Jaynes–Cummings–Hubbard model on the honeycomb lattice with second neighbours at filling 1

Each site of the infinite honeycomb lattice with second neighbours (short bonds to first and long bonds to second neighbours) holds any number of photons a, and one two-level atom with lowering operator σ, so that n = a†a + σ†σ counts excitations. A site has 3 short bonds and 6 long bonds.
H = −Σ_short K_ij − ¼ Σ_long K_ij + Σ u_i, with K_ij = a_i†a_j + h.c. and u = −60σ†σ − 60(a†σ + σ†a).
Bound e, the lowest energy per site at mean density ⟨n⟩ = 1.

Bounds and percentage ranges are rounded outwards (lower ends down, upper ends up), and the tail's coefficients down. Gaps and other percentages come from the printed numbers.

Anderson's bound writes H as a sum of overlapping cluster Hamiltonians h, each at least its lowest level. A chemical potential handles the density: replacing u by v = u + 30n shifts e by 30. Each h conserves N = Σ n, so small N can be diagonalized (levels at or near the minimum are rounded down, to certified floors). For the tail of large N, h is bounded by a sum of one-site floors, since ±K_ij ≤ n_i + n_j, and a tangent to the lower polariton, −30 − √(900 + 3600n), gives u ≥ −3125/38 − (360/19)n.
A short bond has h = −K₁₂ + (2/9)(v₁ + v₂). On |σ, σ⟩, |a, σ⟩, |a, a⟩, |aσ, 0⟩, |a², 0⟩ (symmetrized) it is [−40/3, −(40/3)√2, 0, 0, 0; −(40/3)√2, 0, −(40/3)√2, −1, 0; 0, −(40/3)√2, 40/3, 0, −2; 0, −1, 0, 0, −(40/3)√2; 0, 0, −2, −(40/3)√2, 40/3]. For N = 0…4 the lowest levels are 0, −15.19, −29.8568, −29.542, −28.645. For whole n the floor is (83/57)n − 18.275 ≥ 1.4n − 18.275 on each end, so h ≥ 1.4N − 36.55, which is at least −29.55 from N = 5 on.
A long bond has 1/4 times the h of a short bond.
So e ≥ −30 + 3/2 × (−29.8568) + 3 × (−7.4642) ≥ −97.178.

Trial states bound e from above. The best Gutzwiller product of one-site states that was found has n = 1. On-site energy −97.082 and hopping 0 give e ≤ −97.082. Products of clusters of 2 sites, holding 1/3 of the short bonds, give −97.086. Those of 3 sites, holding 4/9 of the short bonds and 1/9 of the long bonds, give −97.088. Those of 4 sites, holding 1/2 of the short bonds and 1/4 of the long bonds, give −97.089. A pair gas starts from n = 1 everywhere, each site in its lowest state, with energy −97.082. Exciting a bond to the normalized first-order correction to its two sites costs Δ = 74.33, with matrix element τ = 0.8378 and 0.2094 on short and long bonds. Let ψ be the square root of a distribution that excites disjoint bonds with weight y² each, y = 0.011 and 0.0028. As ψ ≥ 0 and no off-diagonal element of H is positive, other hops can be dropped, and a bond that is excited with probability w adds at most w(Δ − 2τ/y). The monomer–dimer recursion gives w ≥ 0.0001209 and 7.833×10⁻⁶. With 3/2 and 3 bonds per site that adds at most −0.015, so e ≤ −97.097.

In the table, a cluster's bonds first have equal weights within a class, each with its share of its ends. Then each u, n and bond gets its own weight. The chemical potential is optimized for every entry. Sectors up to the listed N are certified one by one, on symmetric states, which hold the lowest level by Perron–Frobenius. A 4-clique is four mutually bonded sites. Gaps from the reweighted bounds to −97.097 are relative to T = 0.0311, the size of the retained hopping energy in the pair gas.
clusters | sites | N ≤ | states in the largest sector | e ≥ (equal) | e ≥ (reweighted) | gap | seconds
bonds | 2, 2 | 18 | 37 | −97.178 | −97.178 | 260% | 0.2
pairs of adjacent bonds of one class | 3, 3 | 8 | 137 | −97.150 | −97.136 | 125% | 0.5
triangles | 3, 3, 3 | 8 | 137 | −97.141 | −97.133 | 116% | 0.3
4-cliques | 4 | 13 | 1164 | −97.119 | −97.117 | 64% | 0.6

Once averaged over the lattice's symmetries, a state has the same ⟨n⟩, ⟨u⟩ and ⟨K⟩ throughout each class, and reweighting exploits that. The optimum of the equally weighted 4-cliques has these uncertified averages:
part | averages | its best share of the class's u or K
α: 1 site of degree 3 | ⟨n⟩ = 1.00, ⟨u⟩ = −97.058 | 0.48
β: 3 sites of degree 3 | ⟨n⟩ = 1.00, ⟨u⟩ = −97.039 | 0.52
3 short bonds α–β | ⟨K⟩ = 0.04 | 1.00
3 long bonds β–β | ⟨K⟩ = 0.02 | 1.00
After reweighting, ⟨u⟩ = −97.046 on sites, ⟨K⟩ = 0.03 on short bonds and ⟨K⟩ = 0.03 on long bonds. Leaving the weights of n or of u unoptimized gives −97.117 or −97.118. With all weights free, also making equivalent sites agree on every P(n) up to n = 4 adds nothing visible. At the reweighted optimum (−97.117) the 4-site cluster has N = 4. Thus −97.117 ≤ e ≤ −97.097, and the Gutzwiller bound is too high by 48% to 113% of T.

With the hopping scaled by s, using reweighted 4-cliques (the Gutzwiller bound stays at −97.082):
s | e ≥
1/4 | −97.085
1/2 | −97.091
3/4 | −97.101
5/4 | −97.137
3/2 | −97.162
2 | −97.228
As e is concave in s, the true hopping energy at s = 1 is at least (−97.162 + 97.097)/0.5 = −0.13 and at most (−97.097 + 97.085)/0.75 = −0.016.